Random isotopes in a harmonic trellis lattice: the zero-point energy

Atoms of mass 1 on the infinite trellis lattice (the 3.3.3.4.4 tiling, of ladders joined by zigzag bonds) have one displacement x each. A site has 2 leg bonds, 1 rung bond and 2 zigzag bonds. A bond costs ½K(x_i − x_j)², with K = 1 (leg), 2 (rung) and 3 (zigzag). Independently, with probability 1/2, each atom has its mass multiplied by 3.
Bound the quantum ground-state energy per atom, e, with ħ = 1.

Bounds and ranges, including those in percent, are rounded outwards (lower ends down, upper ends up). Gaps and other percentages come from the printed bounds.

Let ξ = 1 or 1/3 be the factor on an atom's inverse mass, so that ξ_k = ⟨ξᵏ⟩ = 2/3, 5/9, 14/27, 41/81, 122/243. With D the force-constant matrix in mass-weighted coordinates, e = ½ tr √D per atom. This is 1.51129 to 1.51134 if every ξ = 1, and 0.87254 to 0.87257 if every ξ = 1/3. It is jointly concave in the ξ's and, as a trace norm, jointly convex in their square roots. By Jensen's inequality, the uniform crystal with ξ = 2/3 gives e ≤ 1.2340, and that with ξ = 0.622 ≤ ⟨√ξ⟩² gives e ≥ 1.1919. The latter is also the energy of two pure domains, up to rounding.

At most μ₀ = 1 mode per atom can have ω > 0. The moments μ_k = tr Dᵏ per atom are sums over closed walks on the atoms. Staying has the weight 10/m, and stepping along a bond −K/m. Using one atom j times brings a factor ξ_j:
μ₁ = 10ξ₁ = 20/3
μ₂ = 100ξ₂ + 24ξ₁² = 596/9
μ₃ = 1000ξ₃ + 720ξ₁ξ₂ − 54ξ₁³ = 20768/27
μ₄ = 10000ξ₄ + 9600ξ₁ξ₃ + 4980ξ₂² − 1368ξ₁²ξ₂ + 88ξ₁⁴ = 86372/9
μ₅ = 100000ξ₅ + 120000ξ₁ξ₄ + 129000ξ₂ξ₃ − 7200ξ₁²ξ₃ − 8910ξ₁ξ₂² + 1340ξ₁³ξ₂ − 450ξ₁⁵ = 30260500/243

Now 2e sums ω over the modes, and μ_k sums ω²ᵏ. By Hölder's inequality, e ≤ ½√(μ₀μ₁) ≤ 1.2910 and e ≥ ½√(μ₁³/μ₂) ≥ 1.0576. Polynomials that are nonnegative for ω ≥ 0 and have no odd power beyond ω, summed over the modes, do better:
(ω − 1.5)²(ω − 3.5)²(ω² + 10ω + 30.25) = ω⁶ − 34.25ω⁴ + 576.4375ω² − 1312.5ω + 833.765625 ≥ 0, so 2625e ≤ 833.765625μ₀ + 576.4375μ₁ − 34.25μ₂ + μ₃, or e ≤ 1.2106.
ω(ω − 3)⁴(ω³ + 12ω² + 52.2ω + 86.4) = ω⁸ − 37.8ω⁶ + 567ω⁴ − 5103ω² + 6998.4ω ≥ 0, so 13996.8e ≥ 5103μ₁ − 567μ₂ + 37.8μ₃ − μ₄, or e ≥ 1.1395.

Such polynomials with n double roots need the moments up to μ_2n, and the best roots are Gauss nodes. The moments are exact, from an expansion in the fluctuations of ξ with the listed number of terms.
n | μ_2n/μ_(2n−1) | terms | e ≥ | e ≤ | gap/upper bound | seconds from n − 1 to n
2 | 12.5 | 463 | 1.157 | 1.210 | 4.4% | 0.003
3 | 13.3 | 2925 | 1.1792 | 1.2001 | 1.7% | 0.009
4 | 13.7 | 16931 | 1.1867 | 1.1969 | 0.85% | 0.03
5 | 14.0 | 94363 | 1.1901 | 1.1959 | 0.48% | 0.2
6 | 14.2 | 513801 | 1.1916 | 1.1953 | 0.31% | 2
7 | 14.4 | 2746951 | 1.19260 | 1.19493 | 0.19% | 12
In all, 1.19260 ≤ e ≤ 1.19493.

The random mixture lies 0.05% to 0.26% above two pure domains, so zero-point motion strictly favours demixing. At other probabilities, with n = 6 or the domains for the lower bound:
probability | μ₁ | μ₂ | e ≥ | e ≤ | excess over domains
0.1 | 28/3 | 25204/225 | 1.44741 (domains) | 1.44896 | at most 0.11%
0.25 | 25/3 | 850/9 | 1.35160 (domains) | 1.35423 | at most 0.20%
0.75 | 5 | 118/3 | 1.03222 (domains) | 1.03494 | at most 0.27%
0.9 | 4 | 23.84 | 0.93641 (domains) | 0.93816 | at most 0.19%